Four estimates tested against bounds for the spin-1/2 XXZ model on a graph of six sites and eight bonds

The bonds ⟨ij⟩ are 1–2, 1–3, 2–3, 2–4, 3–4, 4–5, 4–6, 5–6. H = Σ J [Δ SᵢᶻSⱼᶻ − SᵢˣSⱼˣ − SᵢʸSⱼʸ], in the sector whose total Sᶻ is N below its maximum. On which side of the lowest eigenvalue E₀ do the usual estimates from three moments of a state φ fall?
  (a) N = 3; J = 4 on 1–2, 1–3, 2–3, 5–6 and 8 elsewhere; Δ = 0; φ is built from a configuration of lowest energy
  (b) N = 3; J = 4 on 1–2, 1–3, 8 on 2–3, 5–6 and 16 elsewhere; Δ = 3; φ is built from a configuration of lowest energy
  (c) N = 3; J = 4; Δ = 4; φ is built from a configuration of lowest energy

Bounds are rounded outwards (lower ones down, upper ones up), while estimates and Ritz values are rounded to the nearest. Percentages come from the rounded numbers as printed.

(a) No off-diagonal element is positive, so by Perron–Frobenius some ground state is nonnegative and has every symmetry. Up to the site permutations (2 3) and (5 6), and flipping all spins, the amplitudes (with their weights) are ψ₁ on ↓↓↓↑↑↑ (2), ψ₂ on ↓↓↑↓↑↑ (4), ψ₃ on ↓↓↑↑↓↑ (8), ψ₄ on ↓↑↑↓↓↑ (4), ψ₅ on ↓↑↑↑↓↓ (2). The weight w counts the configurations that share an amplitude. H is symmetric for the squared norm Σ wψ², and ⟨H⟩ = Σ wψ(Hψ)/Σ wψ². On the amplitudes, H acts as
  (Hψ)₁ = −8ψ₂
  (Hψ)₂ = −4ψ₁ − 2ψ₂ − 8ψ₃ − 2ψ₅
  (Hψ)₃ = −4ψ₂ − 4ψ₃ − 6ψ₄
  (Hψ)₄ = −12ψ₃ − 2ψ₄ − 4ψ₅
  (Hψ)₅ = −4ψ₂ − 8ψ₄

φ = (1, 0, 0, 0, 0) has Hφ = (0, −4, 0, 0, 0) and H²φ = (32, 8, 16, 0, 16). Its means of H, H² and H³ are 0/2, 64/2, −128/2, so its energy is η = 0, with variance σ² = 32 and third central moment κ = −64. In the span of φ and Hφ, the Ritz values are η + y ± √(y² + σ²) with y = κ/(2σ²), here −1 ± √(1 + 32) ≈ −6.745, 4.745, and φ's squared overlap with the lower state is p = [1 + y/√(y² + σ²)]/2 ≈ 0.413.

For any positive ψ, the lowest level is a weighted average of the entry-by-entry ratios Hψ/ψ, as the overlap of ψ with that nonnegative ground state shows. So the least ratio is a lower bound (Barta), while ⟨H⟩ is an upper bound. ψ = (24, 44, 48, 58, 43) gives Hψ = (−352, −654, −716, −864, −640), with ratios of about −14.67, −14.86, −14.92, −14.90, −14.88. The least gives E₀ ≥ −179/12 ≥ −14.9167, and ⟨H⟩ = (−16896 − 115104 − 274944 − 200448 − 55040)/(1152 + 7744 + 18432 + 13456 + 3698) ≤ −14.8921.

Hence −14.9167 ≤ E₀ ≤ −14.8921, a gap of 0.17% of the trial energy's depth below the best unsymmetrized configuration (at 0). Numerically (uncertified) E₀ ≈ −14.8923, so the lower bound has over 99% of the slack.

Set against that enclosure, the estimates from φ (with the Ritz values and p unrounded) are
  Weinstein, η − σ: −5.657, above E₀
  Temple, η − σ²/(β − η) with the upper Ritz value for β: −6.745, above E₀
  Davidson, which multiplies the lower Ritz value's gain on η by 2 − p: −10.704, above E₀
  connected moments, η − σ⁴/κ: 16.000, above E₀
Temple's formula has returned the lower Ritz value, an upper bound: it needs a β that is at most the second level. Weinstein's interval η ± σ always holds some level, but here not the lowest.

(b) Now
  (Hψ)₁ = 18ψ₁ − 16ψ₂
  (Hψ)₂ = −8ψ₁ − 28ψ₂ − 16ψ₃ − 2ψ₅
  (Hψ)₃ = −8ψ₂ − 20ψ₃ − 10ψ₄
  (Hψ)₄ = −20ψ₃ − 34ψ₄ − 8ψ₅
  (Hψ)₅ = −4ψ₂ − 16ψ₄ + 6ψ₅

φ = (0, 0, 0, 1, 0) has Hφ = (0, 0, −10, −34, −16) and H²φ = (0, 192, 540, 1484, 448). Its means of H, H² and H³ are −136/4, 5936/4, −259360/4, so η = −34, with σ² = 328 and κ = 7920. The Ritz values are −899/41 ± √(245025/1681 + 328) ≈ −43.693, −0.161, and p ≈ 0.777.

ψ = (5, 20, 20, 38, 13) gives Hψ = (−230, −946, −940, −1796, −610), with ratios of about −46, −47.3, −47, −47.26, −46.92. The least gives E₀ ≥ −473/10 = −47.3, and ⟨H⟩ = (−2300 − 75680 − 150400 − 272992 − 15860)/(50 + 1600 + 3200 + 5776 + 338) ≤ −47.1754.

Hence −47.3 ≤ E₀ ≤ −47.1754, a gap of 0.73% of the trial energy's depth below the best unsymmetrized configuration (at −30). Numerically E₀ ≈ −47.1760, so the lower bound has over 99% of the slack.

Set against that enclosure, the estimates from φ (with the Ritz values and p unrounded) are
  Weinstein: −52.111, below E₀
  Temple: −43.693, above E₀
  Davidson: −45.851, above E₀
  connected moments: −47.584, below E₀

(c) Now
  (Hψ)₁ = 16ψ₁ − 4ψ₂
  (Hψ)₂ = −2ψ₁ − 10ψ₂ − 4ψ₃ − 2ψ₅
  (Hψ)₃ = −2ψ₂ − 12ψ₃ − 4ψ₄
  (Hψ)₄ = −8ψ₃ − 18ψ₄ − 2ψ₅
  (Hψ)₅ = −4ψ₂ − 4ψ₄

φ = (0, 0, 0, 1, 0) has Hφ = (0, 0, −4, −18, −4) and H²φ = (0, 24, 120, 364, 72). Its means of H, H² and H³ are −72/4, 1456/4, −30624/4, so η = −18, with σ² = 40 and κ = 336. The Ritz values are −69/5 ± √(441/25 + 40) ≈ −21.392, −6.208, and p ≈ 0.777.

ψ = (1, 2, 4, 9, 2) gives Hψ = (8, −42, −88, −198, −44), with ratios 8, −21, −22, −22, −22. The least gives E₀ ≥ −22, and ⟨H⟩ = (16 − 336 − 2816 − 7128 − 176)/(2 + 16 + 128 + 324 + 8) = −5220/239 ≤ −21.8410.

Hence −22 ≤ E₀ ≤ −21.8410, a gap of 2.7% of the trial energy's depth below the best unsymmetrized configuration (at −16). Numerically E₀ ≈ −21.9490, so the upper bound has 68% of the slack.

Set against that enclosure, the estimates from φ (with the Ritz values and p unrounded) are
  Weinstein: −24.325, below E₀
  Temple: −21.392, above E₀
  Davidson: −22.150, below E₀
  connected moments: −22.762, below E₀